Lowest level of a dodecomino with free and hard walls

· A B C ·
D E F G H
I J K L ·

In the union of these 12 unit squares, a particle has the energy ∫|∇ψ|² + ∮αψ², so that ∂ψ/∂n + αψ = 0 on the boundary. Here α = ∞ (hard, ψ = 0) along the right of C; and α = 0 (free, or Neumann) on every other wall. Bound the lowest eigenvalue λ, in the continuum. Which shared edges matter most to the lower bound?

Bounds are rounded outwards (lower ones down, upper ones up). Gaps and losses come from the printed bounds.

Along a straight run of squares, the energy per unit probability is at least the lowest level of an interval with the same length and end coefficients.

direction | runs | length | α at the ends | level ≥
along x | ABC | 3 | 0, ∞ | 0.2741
along x | DEFGH | 5 | 0, 0 | 0
along x | IJKL | 4 | 0, 0 | 0
along y | AEJ, BFK, CGL | 3 | 0, 0 | 0
along y | DI | 2 | 0, 0 | 0
along y | H | 1 | 0, 0 | 0

No square's two runs are cheaper than D's, so slicing gives only λ ≥ 0.

From above, try a piecewise bilinear ψ with these corner values:

 · 15 13  8  0  ·
19 17 14  9  0  5
19 18 15 11  8  3
19 18 16 12 11  ·

Summed over A to L, ∫|∇ψ|² = (52 + 156 + 436 + 16 + 60 + 136 + 402 + 154 + 6 + 40 + 102 + 52)/6 = 806/3 and ∫ψ² = (7858 + 4434 + 868 + 11998 + 9246 + 5470 + 1956 + 628 + 12324 + 10120 + 6612 + 3994)/36 = 18877/9. So λ ≤ 2418/18877 ≤ 0.1281.

Hersch's method gives each shared edge its own number p, and adds p∫ψ² over that edge to the energy on one side and −p∫ψ² on the other, which changes nothing in total. Each square then separates into intervals with these Robin coefficients at their ends (α at walls), and λ is at least the lowest square's level. The table gives each interval's two coefficients and its ground state, with rounded constants and coordinates measured within the square, and adds up the exact levels, each rounded down.

square | x ends: ground state | y ends: ground state | level ≥
A | (0, 0.18): cos(0.412x) | (−0.09, 0): cosh(0.305(1−y)) | 0.1697 − 0.0928 = 0.0769
B | (−0.18, 0.54): cos(0.484x + 0.36) | (−0.15, 0): cosh(0.397(1−y)) | 0.2342 − 0.1579 = 0.0763
C | (−0.54, ∞): sin(1.12(1−x)) | (−0.86, 0): cosh(1.08(1−y)) | 1.2596 − 1.1725 = 0.0871
D | (0, 0.1): cos(0.311x) | (−0.02, 0): cosh(0.142(1−y)) | 0.0967 − 0.0202 = 0.0765
E | (−0.1, 0.15): cos(0.186x + 0.49) | (−0.04, 0.09): cos(0.214y + 0.19) | 0.0344 + 0.0456 = 0.0800
F | (−0.15, 0.26): cos(0.262x + 0.52) | (−0.12, 0.15): cos(0.109y + 0.83) | 0.0684 + 0.0118 = 0.0802
G | (−0.26, −0.08): cosh(0.599(1−x) − 0.13) | (−0.17, 0.86): cos(0.663y + 0.25) | −0.3590 + 0.4395 = 0.0805
H | (0.08, 0): cos(0.279(1−x)) | (0, 0): 1 | 0.0779
I | (0, 0.06): cos(0.243x) | (0, 0.02): cos(0.141y) | 0.0588 + 0.0198 = 0.0786
J | (−0.06, 0.11): cos(0.207x + 0.28) | (0, 0.04): cos(0.199y) | 0.0426 + 0.0394 = 0.0820
K | (−0.11, 0.08): cosh(0.198(1−x) + 0.43) | (0, 0.12): cos(0.340y) | −0.0392 + 0.1153 = 0.0761
L | (−0.08, 0): cosh(0.287(1−x)) | (0, 0.17): cos(0.401y) | −0.0822 + 0.1607 = 0.0785

Hence λ ≥ 0.0761, set by K. Subdividing tightens this. Each row below uses the optimal p on its grid for the lower bound, and Rayleigh–Ritz with piecewise biquadratic functions for the upper one. Graded parts grow as 1:3:5:… from both ends.

parts per side | numbers p | functions | lower | upper | gap/upper | time
1 | 16 | 62 | 0.0787 | 0.1145 | 31% | 8 ms
2 equal | 80 | 220 | 0.0883 | 0.1105 | 20% | 20 ms
4 graded | 352 | 824 | 0.0968 | 0.1067 | 9.3% | 40 ms
8 graded | 1472 | 3184 | 0.1010 | 0.1052 | 4.0% | 0.1 s
16 graded | 6016 | 12512 | 0.1028 | 0.1045 | 1.6% | 0.7 s

The undivided squares give 0.0787 with optimal p. Here one edge at a time is held at p = 0, a plain Neumann cut, and the others are re-optimized.

edge | size of its best p | λ ≥ | loss
G–H | 0.08 | 0 | 0.0787
C–G | 0.86 | 0.0463 | 0.0324
B–C | 0.55 | 0.0572 | 0.0215
A–B | 0.19 | 0.0720 | 0.0067
F–G | 0.26 | 0.0729 | 0.0058
G–L | 0.17 | 0.0734 | 0.0053
D–E | 0.10 | 0.0755 | 0.0032
J–K | 0.11 | 0.0757 | 0.0030
E–F | 0.15 | 0.0758 | 0.0029
A–E | 0.10 | 0.0764 | 0.0023
B–F | 0.14 | 0.0768 | 0.0019
F–K | 0.12 | 0.0769 | 0.0018
K–L | 0.08 | 0.0772 | 0.0015
I–J | 0.06 | 0.0774 | 0.0013

No other edge costs more than the last row.